Four pairs in 8 levels of a triaxial oscillator, with constant pairing

A grain has 8 twofold levels at ε₁, …, ε₈ = 0, 1.2, 2.3, 3.5, 3.5, 4.7, 5.8, 7. With b_i† creating a pair in level i and n_i = b_i†b_i = 0 or 1, H = Σ 2ε_i n_i − Σ G_ij b_i†b_j, where G_ij = 0.5 for all i and j. Bound the lowest energy E of 8 electrons that are all paired (70 states).

Bounds are rounded outwards (lower ones down, upper ones up). Gaps come from the printed numbers.

The best single filling of four levels gives E ≤ 14 − 2 = 12. ⟨H⟩ is linear in the positive matrix P_ij = ⟨b_i†b_j⟩ of trace 4, and a single pair's energies are ≥ −0.98, 1.74, 4.03, 6.17, …, so E ≥ 4·(−0.98) = −3.92. Yang's cap of 4·5/8 = 5/2 on P's eigenvalues gives E ≥ (5/2)·(−0.98) + (3/2)·1.74 ≥ 0.16.

Projected BCS gives E ≤ 10.100 and diagonalization gives E ≤ 10.067, a gain of 1.933 on the single filling, and gaps are shares of that. Minimizing ⟨H⟩ under more and more conditions that every state obeys (⪰ 0 marks a Gram matrix) gives lower bounds:
(1) P ⪰ 0, ⟨n_i⟩ ≤ 1 and Σ⟨n_i⟩ = 4 (36 moments, 20 ms): E ≥ 2.104, gap 412%. This optimum has |P(1,2)| = 1.00, above √((1 − ⟨n₁⟩)(1 − ⟨n₂⟩)) = √((1 − 1.00)(1 − 1.00)), which (2) forbids.
(2) Holes, ⟨b_i b_j†⟩ ⪰ 0 (36 moments, 30 ms): E ≥ 9.330, gap 38%.
(3) Positive density matrices for all 28 sets of two levels (64 moments, 0.1 s): E ≥ 9.330, no gain to these digits.
(4) ⟨n_i n_j⟩ ⪰ 0 and Σ_j ⟨n_i n_j⟩ = 4⟨n_i⟩ (64 moments, 90 ms): E ≥ 9.999, gap 3.5%. This optimum violates (5), with the eigenvalue −0.012 at k = 4.
(5) The 16 matrices ⟨m b_i†b_j + (1 − m) b_j b_i†⟩ ⪰ 0, with m = n_k or 1 − n_k and i, j ≠ k (64 moments, 0.1 s): E ≥ 10.000, gap 3.5%.
(6) Both halves of (5) separately, with Σ_(k≠i,j) ⟨n_k b_i†b_j⟩ = 3 P_ij for i ≠ j (232 moments, 0.2 s): E ≥ 10.011, gap 2.9%.
At (5), dropping (2) gives 9.960, (3) gives 9.508 and (4) gives 9.795.

Some of the moments at some of these optima (uncertified), beside the trial states':
optimum | (1) | (2) | (4) | (6) | projected BCS | diagonalization
⟨n₁⟩ | 1.00 | 0.93 | 0.96 | 0.96 | 0.97 | 0.97
⟨n₂⟩ | 1.00 | 0.85 | 0.94 | 0.93 | 0.94 | 0.94
⟨n₃⟩ | 1.00 | 0.61 | 0.87 | 0.87 | 0.86 | 0.87
⟨n₄⟩ | 0.36 | 0.50 | 0.50 | 0.50 | 0.50 | 0.50
⟨n₅⟩ | 0.36 | 0.50 | 0.50 | 0.50 | 0.50 | 0.50
⟨n₆⟩ | 0.15 | 0.39 | 0.13 | 0.13 | 0.14 | 0.13
⟨n₇⟩ | 0.08 | 0.15 | 0.06 | 0.07 | 0.06 | 0.06
⟨n₈⟩ | 0.05 | 0.07 | 0.04 | 0.04 | 0.03 | 0.03
P(4,1) | 0.60 | 0.18 | 0.10 | 0.11 | 0.11 | 0.11
P(4,3) | 0.60 | 0.44 | 0.20 | 0.20 | 0.22 | 0.21
P(4,5) | 0.36 | 0.50 | 0.44 | 0.42 | 0.37 | 0.39
P(4,6) | 0.23 | 0.44 | 0.20 | 0.20 | 0.22 | 0.21
P(4,8) | 0.14 | 0.18 | 0.10 | 0.11 | 0.11 | 0.11
P's top eigenvalue | 4.00 | 2.40 | 1.58 | 1.58 | 1.57 | 1.56

So E is 10.011 to 10.067, with the lower bound from step (6), whose own certificate isn't printed. Other sectors are bounded by separate runs of step (6) and of the trial states. With levels 4 and 5 blocked by single electrons (energy 3.5 + 3.5) and three pairs in the rest, the total is 12.155 to 12.158. Breaking that pair changes the energy by 2.088 to 2.147, against 0 without interaction. With levels 3 and 5 blocked by single electrons (energy 2.3 + 3.5) and three pairs in the rest, the total is 13.223 to 13.228. Breaking that pair changes the energy by 3.156 to 3.217, against 1.2 without interaction.